Which of these lower bounds are real? One N=O bond and one lone pair of the cation [NH3+]N=O with its N2–O bond stretched to 2.00 Å

The cation H₃N₂O⁺ (SMILES [NH3+]N=O, with its heavy atoms numbered from the left), with its N2–O bond stretched from 1.12 to 2.00 Å. Its heavy atoms lie in the xy plane. We keep 6 electrons in 5 atom-centred combinations of RHF/6-31G* orbitals, and freeze the other 18. They are 1 = p(N2→O), 2 = p(O→N2), 3 = p(O), 4 = pz(N2), 5 = pz(O).
H = Σ h_pq E_pq + ½ Σ (pq|rs) (E_pq E_rs − δ_qr E_ps), where E_pq = a†_p↑ a_q↑ + a†_p↓ a_q↓. It is defined by these rounded integrals, in millihartree, with h_pq = h_qp and (pq|rs) = (qp|rs) = (rs|pq). Any others are small, and are set to zero.
h11 = −2680, h22 = −3581, h33 = −3523, h44 = −2475, h55 = −3453, h12 = −82, h13 = −4, h23 = −5, h45 = 13
(11|11) = 751, (11|22) = 327, (11|33) = 288, (11|44) = 644, (11|55) = 289, (22|22) = 815, (22|33) = 734, (22|44) = 278, (22|55) = 712, (33|33) = 823, (33|44) = 252, (33|55) = 718, (44|44) = 700, (44|55) = 255, (55|55) = 773
(12|12) = 7, (14|14) = 42, (23|23) = 43, (25|25) = 42, (35|35) = 40
(11|12) = −4, (11|45) = −9, (22|12) = −9, (22|45) = −9, (33|12) = −12, (33|45) = −11, (44|12) = −9, (44|45) = −13, (55|12) = −11, (55|45) = −11
(14|25) = 4

Several shortcuts offer a lower bound on the lowest singlet level without proving a gap. The aim is to refute each with a trial state, or else to prove it properly. The exact low levels and their states were computed first, by diagonalization. No proof relies on them, but they were used to pose the problem, and help to choose where to start, which bounds to try or keep and when to stop. A ket such as |u2dud⟩ is the normalized, spin-adapted configuration with those occupations n1, n2, …, where u and d are single electrons that raise and lower the running spin by ½ (Condon–Shortley phases, creators in orbital order). Numbers are shown rounded, so 0.00 need not be exactly zero, and bounds are rounded outwards. Any number whose inputs aren't all shown comes from unrounded values, and a list of the lowest or largest may stop within a tie.

Setting up
E₁ ≤ E₂ ≤ … are the levels of H on the 50 singlet configurations of 6 electrons.
Measure energies from ⟨u2dud|H|u2dud⟩ = −12063. The mean field of |u2dud⟩, F_pq = h_pq + Σ_r n_r [(pq|rr) − ½(pr|rq)], has F11 = −457.5, F22 = −761, F33 = −448.5, F44 = −439, F55 = −442.5, F12 = −125 and F45 = −37, with the rest at most 5 in size.
The lowest diagonal energies:
  |u2dud⟩ at 0
  ⟨ud2ud|H|ud2ud⟩ = F33 − F22 + ½(33|33) − (22|33) + 1.5(12|12) + ½(23|23) = −448.5 + 761 + ½·823 − 734 + 1.5·7 + ½·43 = 22 (p(O→N2) → p(O))
  ⟨udud2|H|udud2⟩ = F55 − F22 + ½(55|55) − (22|55) + 1.5(12|12) + ½(25|25) = −442.5 + 761 + ½·773 − 712 + 1.5·7 + ½·42 = 24.5 (p(O→N2) → pz(O))
  ⟨u2udd|H|u2udd⟩ = (14|14) + (35|35) = 42 + 40 = 82
  |uu2dd⟩ at 92

A trial state for E₁
Let ψ be the normalized lowest state in a trial space of selected configurations, with the mean μ (an upper bound), the residual r = (H − μ)ψ and the variance σ² = |r|². Select |u2dud⟩, |2udud⟩, |u2udd⟩, |u2d20⟩ and |u2d02⟩. Their matrix's lower triangle:
  |u2dud⟩: 0
  |2udud⟩: 127, 420
  |u2udd⟩: 71.014, 0, 82
  |u2d20⟩: −53.74, 2.8, 0, 485
  |u2d02⟩: −50.9, 0, 0, 0, 478
Then μ = −74.76 and σ² = 3670. Here ψ = 0.88|u2dud⟩ − 0.40|u2udd⟩ − 0.23|2udud⟩ + 0.09|u2d20⟩ + 0.08|u2d02⟩. The trial space holds the lowest configuration and the four that couple to it most. It was picked from eight simple trial spaces, favouring those for which the exact level shows that shortcuts fail. If the first level is E and the second is at least β > μ, then ⟨(H − E)(H − β)⟩ ≥ 0 gives Temple's bound E ≥ μ − σ²/(β − μ), whose last term is the loss.

The shortcuts (none of them proved, with Δ = H_ff − μ)
  (a) Temple's formula with the second Ritz value: β = 110 gives −74.8 − 3670/185 = −94.6
  (b) Temple's formula with the second diagonal energy: β = 22 gives −74.8 − 3670/96.8 = −112.7
  (c) Weinstein's μ − σ, as some level lies within σ of μ: −74.76 − √3670 = −135.3
  (d) Second order, doubled for safety, μ − 2 Σ r²/Δ: −74.8 − 2(51²/491 + 23²/226 + 23²/1727 + …) = −90.8
  (e) The line through the lowest configuration's and ψ's variance and mean, at zero variance: −74.76·26760/(26760 − 3670) = −86.6

What could they have missed?
A configuration with coupling r that lies Δ higher should lower a state by the gain √(Δ²/4 + r²) − Δ/2. The gains for ψ add up to 7.9, as if its residual lay 3670/7.9 = 460 above μ, so any β much above 390 is suspect. But the residual can't warn of a state that ψ barely couples to. Each low configuration, less the gains from those above it:
  |u2dud⟩: 0 − 89 = −89, with 0.88 in ψ
  |ud2ud⟩: 22 − 195 = −173, with r = 3.5
  |udud2⟩: 24.5 − 184.2 = −160, with r = 0
  |u2udd⟩: 82 − 45 = 37, with −0.40 in ψ
In fact the exact state has under 5% of its weight on ψ, and a large part on |ud2ud⟩, so give that configuration a trial state of its own.

A trial state for E₁
Select |ud2ud⟩. Then μ = 22.0 and σ² = 81700. Each addition cancels its share of σ², but brings new residuals.
Candidates to add:
  |202ud⟩ (p(O→N2) → p(N2→O)): r = −184, Δ = 412, gain 70, share 41%
  |u2dud⟩: r = 5, Δ = −22, gain 23, share 0.03%
  |uu2dd⟩: r = 73, Δ = 70, gain 46, share 6.5%
  |022ud⟩ (p(N2→O) → p(O→N2)): r = −191, Δ = 486, gain 66, share 45%
This step's goal is to bring μ below −74.8. Steps of one configuration were tried first, but the best falls short of that. Add |202ud⟩ and |022ud⟩, the best two of these for μ. Then μ = −99.79 and σ² = 11200.

Hence E₁ ≤ −99.7, which is below −94.6. So (a), (d) and (e) are false.

To second order, E₁ ≈ −132. So try to prove E₁ < −112.7, which takes an upper bound on E₁.

Improving the trial state for E₁
Candidates to add:
  |ud220⟩ (pz(O) → pz(N2)): r = −0.908·56.6 − 0.31·4 = −52.6, Δ = 574, gain 4.8, share 25%
  |uu2dd⟩: r = 0.908·72.75 = 66.1, Δ = 192, gain 21, share 39%
  |ud202⟩ (pz(N2) → pz(O)): r = −0.91·54 − 0.28·4 = −50, Δ = 633, gain 3.9, share 22%
Add |uu2dd⟩, the best one of these for μ. Then μ = −120.47 and σ² = 6020. Instead, |ud220⟩ gives μ = −104.6, σ² = 10100; |ud202⟩ gives μ = −103.7, σ² = 10100.

Hence E₁ ≤ −120.4, which is below −112.7. So (b) is false.

To second order, E₁ ≈ −130. So try to prove E₁ > −135.3, which takes a lower bound on E₁. Onsager's argument and a polynomial in the occupations were tried for a direct bound on E₁, without success.

A lower bound on E₃
A short sum of squares and the bootstrap with a penalty were tried first, without success. Bounds on E₂, E₃, E₄ and E₅ were sought with four model spaces from a greedy search, and the one below was picked for a wide gap, favouring fewer states to follow. Gershgorin's theorem, with positive weights w, comes from a square (w_g c_f ± w_f c_g)² in the amplitudes of each two coupled configurations. Outside a chosen model space, it puts H above the diagonal matrix G_f = H_ff − R_f/w_f, with R_f = Σ |H_fg| w_g over the others outside. If the model space has m configurations, then by min-max level m + 1 is at least the lowest row G_f.
Take |ud2ud⟩ and |udud2⟩ as the model space. Equal weights give:
  |u2dud⟩: 0 − (127 to |2udud⟩ + 71 to |u2udd⟩ + 54 to |u2d20⟩ + 68 to 5 others) = −320
  |u2udd⟩: 82 − (127 to |2uudd⟩ + 71 to |u2dud⟩ + 5 to |uu2dd⟩ + 9.8 to 2 others) = −131
  |20202⟩: 198 − (186.7 to |ud202⟩ + 53.7 to |202ud⟩ + 43 to |22002⟩ + 105 to 5 others) = −190
The other 45 rows are at least −176. So E₃ ≥ −320. No weights can lift every row above a configuration's second-order energy, the lowest root of t = H_ff − Σ H_fg²/(H_gg − t), since each neighbour g needs w_g ≥ |H_fg| w_f/(H_gg − t). The lowest root, for |u2dud⟩, is t = 0 − 127²/(420 − t) − 71²/(82 − t) − 54²/(485 − t) − … = −75. The true limit for weights is −85 (computed), the lowest level outside the model space if every coupling is made negative. To reach a target t, start at w = 1 and keep raising each weight to the first whole number above R_f/(H_ff − t).
Take the target t = −90, which bisection finds to be the highest multiple of 5 that weights of up to 200 reach. Nine rows fall short, the worst needing 320/90 = 3.6 for |u2dud⟩, 388/288 = 1.3 for |20202⟩ and 388/303 = 1.3 for |02220⟩. The weights settle at 29 for |u2dud⟩; 16 for |u2udd⟩; 8 for |2udud⟩; 5 for |2ud02⟩ and |2uudd⟩; 4 for |u2d02⟩ and |u2d20⟩; 2 to 3 for 15 more; 1 elsewhere. For example:
  |u2dud⟩: 0 − (71·16 to |u2udd⟩ + 127·8 to |2udud⟩ + 450 to 6 others)/29 = −90
  |u2udd⟩: 82 − (71·29 to |u2dud⟩ + 127·5 to |2uudd⟩ + 39 to 3 others)/16 = −89
So E₃ ≥ −90.

Trial states for E₁
The eigenvalues θ₁ ≤ θ₂ ≤ … of H in a trial space of selected configurations (Ritz values) bound the levels from above. Their unit vectors φ_k, with the largest coefficient positive, have residuals r_k = (H − θ_k)φ_k outside that space. Select |ud2ud⟩, |udud2⟩, |202ud⟩, |022ud⟩ and |uu2dd⟩, and follow two states. Their matrix's lower triangle:
  |ud2ud⟩: 22
  |udud2⟩: 0, 24.5
  |202ud⟩: −183.85, 0, 434
  |022ud⟩: −190.92, 0, 7, 508
  |uu2dd⟩: 72.75, 0, 0, 0, 92
Then θ = (−120.47, 24.5) and |r|² = (6020, 76300). Here φ₁ = 0.87|ud2ud⟩ − 0.30|uu2dd⟩ + 0.29|202ud⟩ + 0.26|022ud⟩; φ₂ = 1.00|udud2⟩. Lehmann's bound is Temple's for m states at once. If level m + 1 is at least β > θ_m, then levels 1 to m are at least the eigenvalues, in order, of the matrix L_kl = θ_k δ_kl − r_k·r_l/√((β − θ_k)(β − θ_l)). With β = −90, which isn't above θ₂, there's no bound yet.
The largest |r| are 190 on |02ud2⟩, 182 on |20ud2⟩ and 74 on |uudd2⟩. Add all above 100, which takes the trial space from five to seven configurations. Then θ = (−120.5, −95.6) and |r|² = (6020, 6420). With β = −90, L11 = −120.47 − 6020/30.5 = −318, L22 = −95.574 − 6420/5.574 = −1247 and L12 = 0. Its eigenvalues give E₁ ≥ −1250 and E₂ ≥ −318.
The largest |r| are 67 on |uudd2⟩, 50 on |ud220⟩ and 48 on |ud202⟩. This step's goal is to lift the lower bound on E₁ above −109.8. Of the cuts on |r| that were tried (50, 30, 20, 10, 5, 3, 2 and 1), none meets the goal, so take the one that adds most. Add all above 1, and then any whose new residuals are above it, which takes the trial space from seven to 41 configurations. Then θ = (−137.2877, −122.2769) and |r|² = (0.565, 0.730). With β = −90, L11 = −137.28766 − 0.565/47.3 = −137.2996, L22 = −122.27692 − 0.7297/32.28 = −122.299525 and L12 = 0. Its eigenvalues give E₁ ≥ −137.2996 and E₂ ≥ −122.2996.

Hence E₁ ≤ −137.2876, which is below −135.3. So (c) is false.

Result
So E₁ lies in [−137.2996, −137.2876], a window of 0.012.
  (a) −94.6: false, by at least 42
  (b) −112.7: false, by at least 24
  (c) −135.3: false, by at least 1.9
  (d) −90.8: false, by at least 46
  (e) −86.6: false, by at least 50
Diagonalization gives E₁ = −137.2887 and E₂ = −122 (computed).

A second case: 5 electrons in a doublet, with the same Hamiltonian

Several shortcuts offer a lower bound on the lowest doublet level without proving a gap. The aim is to refute each with a trial state, or else to prove it properly. Again the exact levels and states were used to pose the problem, and help to choose where to start, which bounds to try or keep and when to stop.

Setting up
E₁ ≤ E₂ ≤ … are the levels of H on the 75 doublet configurations of 5 electrons.
Measure energies from ⟨ududu|H|ududu⟩ = −11291.5. The mean field of |ududu⟩ has F11 = −781, F22 = −1168.5, F33 = −1161, F44 = −717, F55 = −1133.5, F12 = −120.5 and F45 = −28, with the rest at most 5 in size.
The lowest diagonal energies:
  |ududu⟩ at 0
  ⟨u2d0u|H|u2d0u⟩ = F22 − F44 + ½(22|22) + ½(44|44) − (22|44) − 1.5(12|12) = −1168.5 + 717 + ½·815 + ½·700 − 278 − 1.5·7 = 17.5 (pz(N2) → p(O→N2))
  ⟨uudud|H|uudud⟩ = −2(12|12) − ⅓(14|14) + (23|23) + ⅔(25|25) − ⅓(35|35) = −2·7 − ⅓·42 + 43 + ⅔·42 − ⅓·40 = 29.7
  ⟨uduud|H|uduud⟩ = (35|35) = 40

A trial state for E₁
Select |ududu⟩, |02udu⟩ and |20udu⟩. Their matrix's lower triangle:
  |ududu⟩: 0
  |02udu⟩: −173.948, 61.5
  |20udu⟩: −166.88, 7, 836.5
Then μ = −161.68 and σ² = 6280. Here ψ = 0.78|ududu⟩ + 0.61|02udu⟩ + 0.13|20udu⟩. The trial space holds the lowest configuration and the two that couple to it most. It was picked from eight simple trial spaces, favouring those for which the exact level shows that shortcuts fail.

The shortcuts (none of them proved, with Δ = H_ff − μ)
  (a) Temple's formula with the second Ritz value: β = 189 gives −161.7 − 6280/351 = −179.6
  (b) Temple's formula with the second diagonal energy: β = 17.5 gives −161.7 − 6280/179.2 = −196.7
  (c) Weinstein's μ − σ, as some level lies within σ of μ: −161.7 − √6280 = −240.9
  (d) Second order, doubled for safety, μ − 2 Σ r²/Δ: −161.7 − 2(58²/233 + 27²/202 + 23²/230 + …) = −213.2
  (e) The line through the lowest configuration's and ψ's variance and mean, at zero variance: −161.68·66890/(66890 − 6280) = −178.4

What could they have missed?
The gains for ψ add up to 25, as if its residual lay 6280/24.8 = 253 above μ, so any β much above 91 is suspect. Each low configuration, less the gains from those above it:
  |ududu⟩: 0 − 272 = −272, with 0.78 in ψ
  |u2d0u⟩: 17.5 − 119.3 = −102, with r = 0
  |uudud⟩: 29.7 − 36.5 = −7, with r = 16
  |uduud⟩: 40 − 253 = −213, with r = 27

To second order, E₁ ≈ −187. So try to prove E₁ > −240.9, which takes a lower bound on E₁. Onsager's argument, a short sum of squares and a polynomial in the occupations were tried for a direct bound on E₁, without success.

A lower bound on E₂
A short sum of squares and the bootstrap with a penalty were tried first, without success. Bounds on E₂, E₃, E₄ and E₅ were sought with four model spaces from a greedy search, and the one below was picked for a wide gap, favouring fewer states to follow.
Take |ududu⟩ as the model space. Equal weights give:
  |u2d0u⟩: 17.5 − (118 to |2ud0u⟩ + 34.6 to |u2u0d⟩ + 25 to |u2du0⟩ + 22 to 5 others) = −182
  |uudud⟩: 30 − (35.5 to |uud20⟩ + 33 to |uud02⟩ + 29 to |uuudd⟩ + 43.6 to 10 others) = −111
  |uduud⟩: 40 − (174 to |02uud⟩ + 166.9 to |20uud⟩ + 51.4 to |uuudd⟩ + 117 to 12 others) = −469.3
  |ud2u0⟩: 72.5 − (175.4 to |022u0⟩ + 168 to |202u0⟩ + 40 to |ud0u2⟩ + 78 to 6 others) = −389
The other 70 rows are at least −370. So E₂ ≥ −470. The lowest root, for |uduud⟩, is t = 40 − 174²/(101.5 − t) − 167²/(876.5 − t) − 51²/(68 − t) − … = −137. The true limit for weights is −158 (computed).
Take the target t = −170, which bisection finds to be the highest multiple of 5 that weights of up to 20 reach. 11 rows fall short, the worst needing 509/210 = 2.4 for |uduud⟩, 435/235 = 1.9 for |udu02⟩ and 462/242.5 = 1.9 for |ud2u0⟩. The weights settle at 15 for |uduud⟩; 11 for |02uud⟩; 9 for |udu02⟩; 6 for |ud2u0⟩ and |20u02⟩; 2 to 4 for 38 more; 1 elsewhere. For example:
  |uduud⟩: 40 − (174·11 to |02uud⟩ + 167·3 to |20uud⟩ + 713 to 13 others)/15 = −168.5
  |02uud⟩: 101.5 − (174·15 to |uduud⟩ + 36·3 to |02u20⟩ + 251 to 7 others)/11 = −168
So E₂ ≥ −170. With β = −170, which isn't above μ, there's no bound yet.

Improving the trial state for E₁
Candidates to add:
  |uuudd⟩: r = −0.784·29.7 = −23.3, Δ = 230, gain 2.3, share 9%
  |uuddu⟩: r = −0.78·74 = −57.7, Δ = 233, gain 14, share 53%
  |uduud⟩: r = 0.784·34.64 = 27.2, Δ = 202, gain 3.6, share 12%
Add |uuddu⟩, the best one of these for the lower bound. Then μ = −175.5 and σ² = 3440. With β = −170, E₁ ≥ −175.505 − 3440/5.505 = −801. Instead, |uuudd⟩ gives μ = −164.0, σ² = 6280, no bound; |uduud⟩ gives μ = −165.3, σ² = 8680, no bound. With g = β − μ, Temple's bound should rise by σ²/g − (σ² − r²)/(g + gain) − gain, so the gain itself helps while the variance that is left is above g(g + gain), and hurts after that.
Candidates to add:
  |udu20⟩: r = 16.23, Δ = 1074, gain 0.245, rise 72
  |uuudd⟩: r = −26.8, Δ = 243, gain 2.9, rise 298
  |uudud⟩: r = 19.3, Δ = 205, gain 1.8, rise 203
  |uduud⟩: r = 32, Δ = 216, gain 4.6, rise 381
  |udu02⟩: r = 16, Δ = 241, gain 1.06, rise 139
  |02u20⟩: r = 12.4, Δ = 388, gain 0.40, rise 68
  |02uud⟩ (p(N2→O) → p(O→N2)): r = 19.7, Δ = 277, gain 1.39, rise 181
This step's goal is to lift the lower bound on E₁ above −194.9. Steps of up to six configurations were tried, but the best of each size falls short of that, so settle for a smaller one. Add all but |udu02⟩ and |02u20⟩, the best five of these for the lower bound. Then μ = −201.0 and σ² = 5320. So E₁ ≥ −200.955 − 5320/31.0 = −373. Choosing by gain gives μ = −202.9, σ² = 6640, E₁ ≥ −405.
The largest |r| are 59 on |20uud⟩, 26 on |udu02⟩ and 24 on |02u20⟩. This step's goal is to lift the lower bound on E₁ above −238.3. Of the cuts on |r| that were tried (50, 30 and 20), take the highest that meets the goal. Add all above 20, and then any whose new residuals are above it, which takes the trial space from nine to 14 configurations. Then μ = −213.1 and σ² = 509. So E₁ ≥ −213.1 − 509/43.1 = −225.0.

Hence E₁ ≥ −225, which is above −240.9. So (c) is true.

Hence E₁ ≤ −213.1, which is below −196.7. So (a), (b) and (e) are false.

To second order, E₁ ≈ −214.2. So try to prove E₁ < −213.2, which takes an upper bound on E₁.

Improving the trial state for E₁
The largest |r| are 15 on |uud02⟩, 9.8 on |20u20⟩ and 8.8 on |uud20⟩. Add all above 10, which takes the trial space from 14 to 15 configurations. Then μ = −213.9 and σ² = 293. So E₁ ≥ −213.86 − 293/43.9 = −220.6.

Hence E₁ ≤ −213.8, which is below −213.2. So (d) is false.

Result
So E₁ lies in [−220.6, −213.8], a window of 6.8.
  (a) −179.6: false, by at least 34
  (b) −196.7: false, by at least 17
  (c) −240.9: true, with at least 20 to spare
  (d) −213.2: false, by at least 0.6
  (e) −178.4: false, by at least 35
Diagonalization gives E₁ = −214.36 and E₂ = −128 (computed).